Boundary terms in a cluster bound for the Emery model on the Cu₂O₃ ladder

Spin-½ holes move on an infinite one-dimensional lattice with sites A, B, C, D and E in each cell. A and B are copper, and the rest oxygen. Each cell's bonds, with the far end's cell offset in brackets, are of two types:
  α (Cu–O): A–C, B–D, C–A(1), D–B(1)
  β (Cu–O): A–E, B–E
Coordination numbers are 3 for A and B, and 2 for C, D and E.

  H = Σ_bonds [−t T_ij + V n_i n_j] + Σ_sites [U d_i + ε n_i],

with T_ij = Σ_σ (c†_iσ c_jσ + h.c.), n_i = n_i↑ + n_i↓ and d_i = n_i↑ n_i↓. Here t = 1 and V = 0.5; U = 10, ε = 0 on A and B; U = 0, ε = 1 on C, D and E. There are n = 1/2 holes per site, or 5/2 per cell, and e is the ground-state energy per site.

Take the cluster A0 C0 A1 B1 C1 E1, with sites numbered 1 to 6 in that order. Sites are named by position, so B1 is site B of cell 1. Which equalities between the means of equivalent operators raise its lower bound on e most, once the weights of H's own terms are optimized?

Bounds are rounded outwards (lower ones down, upper ones up). Gaps and percentages come from the printed numbers.

Averaging a ground state over the lattice's symmetries keeps its energy and gives equivalent terms equal means. The equivalent sites are A ~ B and C ~ D. So if a cluster operator h has the same total coefficient, for each type of term, as one cell of H − μ Σ n_i, then 5e − 2.5μ = ⟨h⟩, which is at least the lowest level λ of h over all sectors of particle number and Sᶻ. Each bound has its own best μ, and a cluster's means refer to a mixture of the lowest states of h with the right density. The cluster has the bonds α 12 23 35, β 36 46. Equal weights give
  h = −(4/3)(T_12 + T_23 + T_35) − (T_36 + T_46) + (20/3)(d_1 + d_3 + d_4) + (2/3)(n_1 n_2 + n_2 n_3 + n_3 n_5) + 0.5(n_3 n_6 + n_4 n_6) + (n_2 + n_5 + n_6) − μ[(n_2 + n_5 + n_6) + (2/3)(n_1 + n_3 + n_4)],
and e ≥ −0.6778 at μ ≈ 0.54. The largest sector has 400 states. Some of the means that should agree are (uncertified)
  d_1 0.005, d_3 0.025, d_4 0.002;
  n_2 0.644, n_5 0.240;
  T_12 1.081, T_23 1.017, T_35 0.721;
  n_1 n_2 0.132, n_2 n_3 0.235, n_3 n_5 0.054;
  T_36 0.624, T_46 0.942;
  n_3 n_6 0.186, n_4 n_6 0.079;
  n_1 0.545, n_3 0.581, n_4 0.660.
The optimized weights, at μ = 0.5, round to
  h = −1.23 T_12 − 1.88 T_23 − 0.89 T_35 − 1.32 T_36 − 0.68 T_46 + 2.48 d_1 + 16.48 d_3 + 1.04 d_4 − 0.95 n_1 n_2 + 1.26 n_2 n_3 + 1.69 n_3 n_5 + 1.59 n_3 n_6 − 0.59 n_4 n_6 + 1.77 n_2 − 0.77 n_5 + 0.5 n_6 + 0.57 n_1 − 1.95 n_3 + 0.38 n_4.
With 0, 1, 2, … holes the lowest levels are about 0.00, −3.44, −4.08, −4.139, −4.130, −4.144, −4.149, −3.54, −2.85, −1.33, 0.57, 9.11, 33.00. The proved minimum gives e ≥ [−4.1493 + 0.5 × 2.5]/5 ≥ −0.5799. A separate certificate, not shown, has less rounded coefficients, and its own minimum over all particle numbers gives −0.5779.

Upper bounds come from trial states. Uncorrelated sites, filled at random so as to minimize just the on-site terms, have energy 0.2. A Hartree–Fock state in a doubled cell (local spins up to 0.28, a net spin of 0.05 per site, densities that differ by up to 0.22 on equivalent sites) gives e ≤ −0.3947. Matrix-product states of bond dimension 16, 40 and 100 give e ≤ −0.4528, −0.4731 and −0.4811. A gap is the distance from a lower bound to −0.4811, relative to the energy 0.2 + 0.4811 = 0.6811 gained over the uncorrelated sites.

If operators F and G are equivalent in the lattice, a multiple of F − G may be added to h, and the best one forces ⟨F⟩ = ⟨G⟩. We write S_i for the spin at i, X_ij = Σ_σ (c†_iσ c_jσ + h.c.) n_i,−σ, Y_ij = Σ_σ (c†_iσ c_jσ + h.c.)(n_i,−σ − n_j,−σ)², S_ij = ½ c†_i σ c_j + h.c. (σ being the Pauli matrices) and R_kij = c†_k↑ c†_k↓ (c_i↓ c_j↑ + c_j↓ c_i↑) + h.c. For the five types of operator whose means disagree most, among simple ones on up to three orbitals, imposing just the most violated relation gives
  T_45 − T_24, with mean 0.399: e ≥ −0.5728;
  n_2 T_45 − n_5 T_24, with mean 0.254: e ≥ −0.5747;
  n_3 T_45 − n_3 T_24, with mean 0.244: e ≥ −0.5728;
  T_56 − T_26, with mean 0.180: e ≥ −0.5724;
  n_2 T_56 − n_5 T_26, with mean 0.119: e ≥ −0.5750.
Each step below makes such trials and keeps the best, reoptimizing all coefficients. An arrow is a translation, and ~ another symmetry.
step | F | G | their sites | ⟨F⟩, ⟨G⟩ before | both after | lower bound | its rise as a share of the starting gap
1 | T_56 | T_26 | C1 E1 ~ C0 E1 | 0.702, 0.522 | 0.573 | −0.5724 | 5.7%
2 | Y_35 | Y_12 | A1 C1 → A0 C0 | 0.333, 0.273 | 0.296 | −0.5708 | 1.7%
3 | Y_36 | Y_46 | A1 E1 ~ B1 E1 | 0.295, 0.246 | 0.279 | −0.5697 | 1.1%
4 | T_45 | T_24 | B1 C1 ~ C0 B1 | 0.210, 0.089 | 0.121 | −0.5690 | 0.7%
5 | S_1·S_23 | S_3·S_12 | A0 C0 A1 ~ A1 A0 C0 | −0.159, −0.182 | −0.170 | −0.5676 | 1.4%
6 | n_5 T_36 | n_2 T_36 | C1 A1 E1 ~ C0 A1 E1 | 0.278, 0.259 | 0.266 | −0.5672 | 0.4%
7 | n_5 T_24 | n_2 T_45 | C1 C0 B1 ~ C0 B1 C1 | 0.045, 0.009 | 0.021 | −0.5669 | 0.3%
8 | X_41 | X_14 | B1 A0 ~ A0 B1 | 0.019, −0.008 | −0.002 | −0.5667 | 0.2%
9 | S_1·S_2 | S_3·S_5 | A0 C0 → A1 C1 | −0.079, −0.092 | −0.085 | −0.5656 | 1.1%
10 | R_523 | R_235 | C1 C0 A1 ~ C0 A1 C1 | 0.177, 0.160 | 0.166 | −0.5653 | 0.3%
11 | S_4·S_6 | S_3·S_6 | B1 E1 ~ A1 E1 | −0.071, −0.083 | −0.078 | −0.5646 | 0.7%
12 | X_54 | X_24 | C1 B1 ~ C0 B1 | 0.037, 0.021 | 0.023 | −0.5644 | 0.2%
13 | n_2 T_34 | n_5 T_34 | C0 A1 B1 ~ C1 A1 B1 | 0.166, 0.151 | 0.161 | −0.5643 | 0.1%
14 | n_5 T_46 | n_2 T_46 | C1 B1 E1 ~ C0 B1 E1 | 0.328, 0.312 | 0.309 | −0.5643 | 0%
15 | X_34 | X_43 | A1 B1 ~ B1 A1 | 0.081, 0.070 | 0.078 | −0.5642 | 0.1%

At step 5 the largest mismatch, 0.029 between X_41 and X_14, would have gained 0.0002, against 0.0014 for the one kept.

Optimizing the weights of H's terms imposes 11 relations and gives −0.5779. Whole families, with P_ij = c†_i↑ c†_i↓ c_j↓ c_j↑ + h.c., add to that:
family | more relations | lower bound | share of that gap closed
+ S_k·S_ij | 14 | −0.5687 | 10%
+ S_i·S_j | 5 | −0.5694 | 8.8%
+ X_ij | 14 | −0.5700 | 8.2%
+ n_k T_ij | 14 | −0.5712 | 6.9%
+ T_ij | 2 | −0.5716 | 6.5%
+ Y_ij | 5 | −0.5720 | 6.1%
+ R_kij | 14 | −0.5723 | 5.8%
+ n_k S_i·S_j | 14 | −0.5735 | 4.5%
+ d_k T_ij | 14 | −0.5743 | 3.7%
+ n_i d_j | 14 | −0.5753 | 2.7%
+ P_ij | 5 | −0.5758 | 2.2%
+ d_i | 1 | −0.5765 | 1.4%
+ d_k S_i·S_j | 14 | −0.5768 | 1.1%
+ n_k n_i n_j | 3 | −0.5770 | 0.9%
+ d_i d_j | 5 | −0.5770 | 0.9%
+ the families on up to two orbitals together | 53 | −0.5642 | 14%
The first eight families' largest mismatches at the optimized weights are S_2·S_46 0.011 against S_5·S_46 −0.044; S_1·S_2 −0.074 against S_3·S_5 −0.106; X_53 0.233 against X_21 0.186; n_2 T_45 0.172 against n_5 T_24 −0.082; T_45 0.409 against T_24 0.010; Y_35 0.353 against Y_12 0.282; R_546 0.080 against R_246 −0.024; n_3 S_2·S_4 0.012 against n_3 S_4·S_5 −0.004.
The family n_i n_j, with two relations, gains next to nothing alone and has no row. The last row took 4 s from a warm start, and the 15 chosen relations reach 100% of its gain over their starting point.

Result: −0.5642 ≤ e ≤ −0.4811, a gap of 12%. The lower bound comes from step 15, by a separate certificate that is not shown. The best mean-field energy found, −0.3947, is too high by 0.0864 to 0.1695.